Is there a bond in the 9iπ state of BH⁵⁺?

An electron in ℝ³ has H = −½Δ − 5/r_A − 1/r_B in atomic units, with A and B fixed R apart. In ξ = (r_A+r_B)/R and η = (r_B−r_A)/R, the level that becomes 9i in the united atom, 9iπ, has axial angular momentum m = 1, 2 nodes in ξ and 5 nodes in η. With its energy E(R), does W = E + 5/R have a well, or dip under its limit at infinite R?

Bounds are rounded outwards (lower ones down, upper ones up), with distances after "good to" rounded up. The percentage and the limit on t come from the printed numbers, and are rounded down.

The levels 4pπ, 5dπ, … differ only in η nodes and never cross. At large R the first 5 go to A's n = 4 to 8, so 9iπ ends at −25/162 on A, with n = 9 and parabolic numbers n₁ = 2, n₂ = 5. There W ≈ −25/162 + 4/R − 81/(10R²) + 1053/(25R³) (uncertified), which repels at long range through the charges 1 and 4 of the fragments.

With E = −2p²/R², 2r_Ar_B(H−E) is the sum of X = −∂(ξ²−1)∂ + 1/(ξ²−1) + p²(ξ²−1) − 6Rξ on ξ > 1 and Y = −∂(1−η²)∂ + 1/(1−η²) + p²(1−η²) − 4Rη on |η| < 1. X's third eigenvalue α and Y's sixth β grow with p and cancel at the level, so 9iπ lies above a trial energy exactly when α + β > 0 there. On Laguerre and Legendre series, X and Y are diagonal plus a sum of squares. Dropping the squares beyond a cut gives exact floors under α and β, and zeroing the coefficients beyond it gives ceilings. At R = 27, cuts at N Laguerre and L Legendre terms give:
N | L | W ≥ | W ≤ | above −25/162?
4 | 7 | −0.286 | 0.037 | undecided
4 | 9 | −0.182 | 0.018 | undecided
4 | 11 | −0.094 | 0.004 | yes
5 | 13 | −0.022 | −0.009 | yes
5 | 15 | −0.018 | −0.013 | yes
6 | 17 | −0.015 | −0.014 | yes

By the virial theorem the product RE falls as R grows, with slope −⟨−½Δ⟩. So a floor under E at R keeps W ≥ −25/162 inwards as far as (RE + 5)/(−25/162). From R = 150:
E(150) ≥ −0.162, so RW ≥ 150×(−0.162) + 5 = −19.3, good to 126.
E(126) ≥ −0.163, so RW ≥ 126×(−0.163) + 5 = −15.538, good to 101.
E(101) ≥ −0.165, so RW ≥ 101×(−0.165) + 5 = −11.665, good to 76.
E(76) ≥ −0.169, so RW ≥ 76×(−0.169) + 5 = −7.844, good to 51.
E(51) ≥ −0.177, so RW ≥ 51×(−0.177) + 5 = −4.027, good to 27.
E(27) ≥ −0.2, so RW ≥ 27×(−0.2) + 5 = −0.4, good to 3.
E(3) ≥ −0.225, so RW ≥ 3×(−0.225) + 5 = 4.325, which isn't negative.
These 7 steps (0.1 s) prove W ≥ −25/162 for all R ≤ 150. They exclude neither a well above −25/162 nor one beyond 150. The 4/R alone would allow steps of 4/(25/162) ≈ 25.9; the first is 24, and the shortest but the last 24.

At R = 27, E ≤ −0.1992 lies at least 0.0448 under −25/162, which is at least 24.1% of the repulsion 5/27. Multiplying both charges by t and dividing R by t multiplies E by t² and the repulsion by t³, so 9iπ would dip under its limit for t < 0.241.